10 repelling beads joined by 9 springs into a tree

Classical beads a to j move in three dimensions. Each of the springs ab, bc, bh, bi, bj, cd, cf, de, fg has the energy r²/2, and each of the 45 pairs of beads adds 1/r, r being their distance. Springs can cross. Enclose the lowest energy E₀.

Bounds are rounded outwards (lower ones down, upper ones up), the best c down, and energies in other dimensions up. Unless stated otherwise, gaps come from the printed bounds.

For any w > 0, 1/r ≥ m(w) − wr²/2 with m = (3/2)w^(1/3), and equality at w = 1/r³. Giving each pair a weight w leaves Σ m(w) plus a quadratic form in the positions, with the matrix Ω = L − L(w), where L is the springs' graph Laplacian and L(w) that of the weights. So Ω ⪰ 0 proves E₀ ≥ Σ m(w).

Equal weights. The degrees are 1, 5, 3, 2, 1, 2, 1, 1, 1, 1, and det(λ − L) = λ(λ − 1)³(λ² − 3λ + 1)(λ⁴ − 12λ³ + 44λ² − 51λ + 10). Its lowest nonzero root, 0.24415, must cover the eigenvalue 10w of L(w), so w = 0.02441 (rounded down) and E₀ ≥ 19.58.

Paths. There are 9, 15, 12, 9 pairs at graph distances D = 1, 2, 3, 4. Try w = c/D³. By Cauchy–Schwarz a pair's r² is at most D times the sum of r² along a shortest path, so it loads each spring there by c/D², shared equally among such paths. The loads, divided by c, are
bc: 1 + 6/4 + 10/9 + 8/16 = 4.1111
cd cf: 1 + 3/4 + 7/9 + 5/16 = 2.8403
ab bh bi bj: 1 + 4/4 + 2/9 + 2/16 = 2.3472
de fg: 1 + 1/4 + 2/9 + 5/16 = 1.7847
Loads up to 1 keep Ω ⪰ 0, so c ≈ 0.2432. The unrounded c gives m ≈ 0.9363, 0.4682, 0.3121, 0.2341 and E₀ ≥ 21.30. Testing Ω directly allows c = 0.3687, for 24.46.

Free weights. E is convex in the Gram matrix of the beads, so its minimum in 9 dimensions is easy to find, and its unrounded distances give the best w, here rounded down.
pairs | D | r | w | m | r in 3D
ab bh bi bj | 1 | 1.350 | 0.406 | 1.1107 | 1.34–1.37
bc | 1 | 1.879 | 0.15 | 0.7970 | 1.89
cd cf | 1 | 1.472 | 0.313 | 1.0184 | 1.47
de fg | 1 | 1.189 | 0.594 | 1.2609 | 1.19
ac ch ci cj | 2 | 2.720 | 0.0497 | 0.5515 | 2.55–2.90
ah ai aj hi hj ij | 2 | 2.017 | 0.121 | 0.7419 | 1.79–2.62
bd bf | 2 | 3.040 | 0.0355 | 0.4930 | 3.06
ce cg | 2 | 2.661 | 0.053 | 0.5634 | 2.66
df | 2 | 2.260 | 0.0866 | 0.6636 | 2.24
ad af dh di dj fh fi fj | 3 | 3.760 | 0.0188 | 0.3989 | 3.59–4.27
be bg | 3 | 4.135 | 0.0141 | 0.3624 | 4.16
dg ef | 3 | 3.251 | 0.0291 | 0.4614 | 3.22
ae ag eh ei ej gh gi gj | 4 | 4.780 | 0.00915 | 0.3137 | 4.52–5.42
eg | 4 | 4.051 | 0.015 | 0.3699 | 4.01
Ω has the diagonal 0.125, 3.127, 1.919, 0.867, 0.258, 0.867, 0.258, 0.125, 0.125, 0.125, and exact elimination finds only the positive pivots 0.125, 0.313, 0.693, 0.522, 0.007, 0.02, 0.0003, 0.003, 0.002. So E₀ ≥ 26.95. Weights of 14 digits (<0.01 s) give 26.97, and with the best of 150 descents in 3D,
26.97 ≤ E₀ ≤ 27.12.

Relative to the upper bound, the gap is 28% with equal weights, 21% with paths, 9.8% with the best c and 0.55% with free weights. The relaxed optimum spans 5 dimensions (numerically), with Σx² = 30.9, 10.8, 2.03, 2.03, 2.03 along its principal axes. The trial has Σx² = 31.7, 13.0, 3.42. Of the gap, from unrounded values, under 0.1% is the quadratic form Ω, and the tangents lose over 99.9%, led by the rows of ah (72.1%), ad (12.0%) and ae (9.4%). The best energies found in 1D (33.85) and in 2D (27.55) obey the same bound.